11 repelling beads joined by 10 springs into a tree

Classical beads a to k move in a plane. Each of the springs ab, bc, cd, de, ef, eg, eh, ei, ej, ek has the energy r²/2, and each of the 55 pairs of beads adds −ln r, r being their distance. Springs can cross. Enclose the lowest energy E₀.

Bounds are rounded outwards (lower ones down, upper ones up), the best c down, and energies in other dimensions up. Unless stated otherwise, gaps come from the printed bounds, and shares of the gap are rounded so that they add up.

For any w > 0, −ln r ≥ m(w) − wr²/2 with m = (1 + ln w)/2, and equality at w = 1/r². Giving each pair a weight w leaves Σ m(w) plus a quadratic form in the positions, with the matrix Ω = L − L(w), where L is the springs' graph Laplacian and L(w) that of the weights. So Ω ⪰ 0 proves E₀ ≥ Σ m(w).

Equal weights. The degrees are 1, 2, 2, 2, 7, 1, 1, 1, 1, 1, 1, and det(λ − L) = λ(λ − 1)⁶(λ⁴ − 14λ³ + 57λ² − 74λ + 11). Its lowest nonzero root, 0.17, must cover the eigenvalue 11w of L(w), so w = 0.01545 (rounded down) and E₀ ≥ −87.18.

Paths. There are 10, 24, 8, 7, 6 pairs at graph distances D = 1, 2, 3, 4, 5. Try w = c/D². By Cauchy–Schwarz a pair's r² is at most D times the sum of r² along a shortest path, so it loads each spring there by c/D, shared equally among such paths. The loads, divided by c, are
de: 1 + 7/2 + 7/3 + 7/4 + 6/5 = 9.7833
cd: 1 + 2/2 + 8/3 + 7/4 + 6/5 = 7.6167
bc: 1 + 2/2 + 2/3 + 7/4 + 6/5 = 5.6167
ef eg eh ei ej ek: 1 + 6/2 + 1/3 + 1/4 + 1/5 = 4.7833
ab: 1 + 1/2 + 1/3 + 1/4 + 6/5 = 3.2833
Loads up to 1 keep Ω ⪰ 0, so c ≈ 0.1022. The unrounded c gives m ≈ −0.6403, −1.3335, −1.7390, −2.0266, −2.2498 and E₀ ≥ −80.01. Testing Ω directly allows c = 0.1575, for −68.12.

Free weights. E is convex in the Gram matrix of the beads, so its minimum in 10 dimensions is easy to find, and its unrounded distances give the best w, here rounded down.
pairs | D | r | w | m | r in 2D
ab | 1 | 1.626 | 0.378 | 0.0136 | 1.63
bc | 1 | 2.340 | 0.182 | −0.3519 | 2.35
cd | 1 | 2.925 | 0.116 | −0.5771 | 2.95
de | 1 | 3.676 | 0.074 | −0.8018 | 3.81
ef eg eh ei ej ek | 1 | 2.034 | 0.241 | −0.2115 | 1.61–2.16
ac | 2 | 3.966 | 0.0635 | −0.8784 | 3.98
bd | 2 | 5.266 | 0.036 | −1.1621 | 5.30
ce | 2 | 6.601 | 0.0229 | −1.3883 | 6.77
df dg dh di dj dk | 2 | 4.751 | 0.0443 | −1.0584 | 3.22–5.87
fg fh fi fj fk gh gi gj gk hi hj hk ij ik jk | 2 | 2.975 | 0.113 | −0.5902 | 1.66–3.97
ad | 3 | 6.891 | 0.021 | −1.4316 | 6.93
be | 3 | 8.941 | 0.0125 | −1.6910 | 9.12
cf cg ch ci cj ck | 3 | 7.520 | 0.0176 | −1.5199 | 6.04–8.81
ae | 4 | 10.567 | 0.00895 | −1.8581 | 10.75
bf bg bh bi bj bk | 4 | 9.801 | 0.0104 | −1.7830 | 8.34–11.15
af ag ah ai aj ak | 5 | 11.400 | 0.00769 | −1.9339 | 9.95–12.77
Ω has the diagonal 0.482, 1.329, 1.51, 1.487, 5.436, 0.114, 0.114, 0.114, 0.114, 0.114, 0.114, and exact elimination finds only the positive pivots 0.482, 0.527, 0.474, 0.132, 0.131, 0.0008, 0.0008, 0.0008, 0.0007, 0.0005. So E₀ ≥ −58.02. Weights of 14 digits (<0.01 s) give −57.98, and with the best of 150 descents in 2D,
−57.98 ≤ E₀ ≤ −55.82.

Relative to the spring energy, which the virial theorem fixes at 27.5, the gap is 114% with equal weights, 88% with paths, 45% with the best c and 7.9% with free weights. The relaxed optimum spans 6 dimensions (numerically), with Σx² = 191, 4.42, 4.42, 4.42, 4.42, 4.42 along its principal axes. The trial has Σx² = 205, 12.9. Of the gap, from unrounded values, 0.6% is the quadratic form Ω, and the tangents lose 99.4%, led by the rows of fg (65.1%), df (16.0%) and cf (6.6%). The best energies found in 1D (−50.26) and in 3D (−57.20) obey the same bound.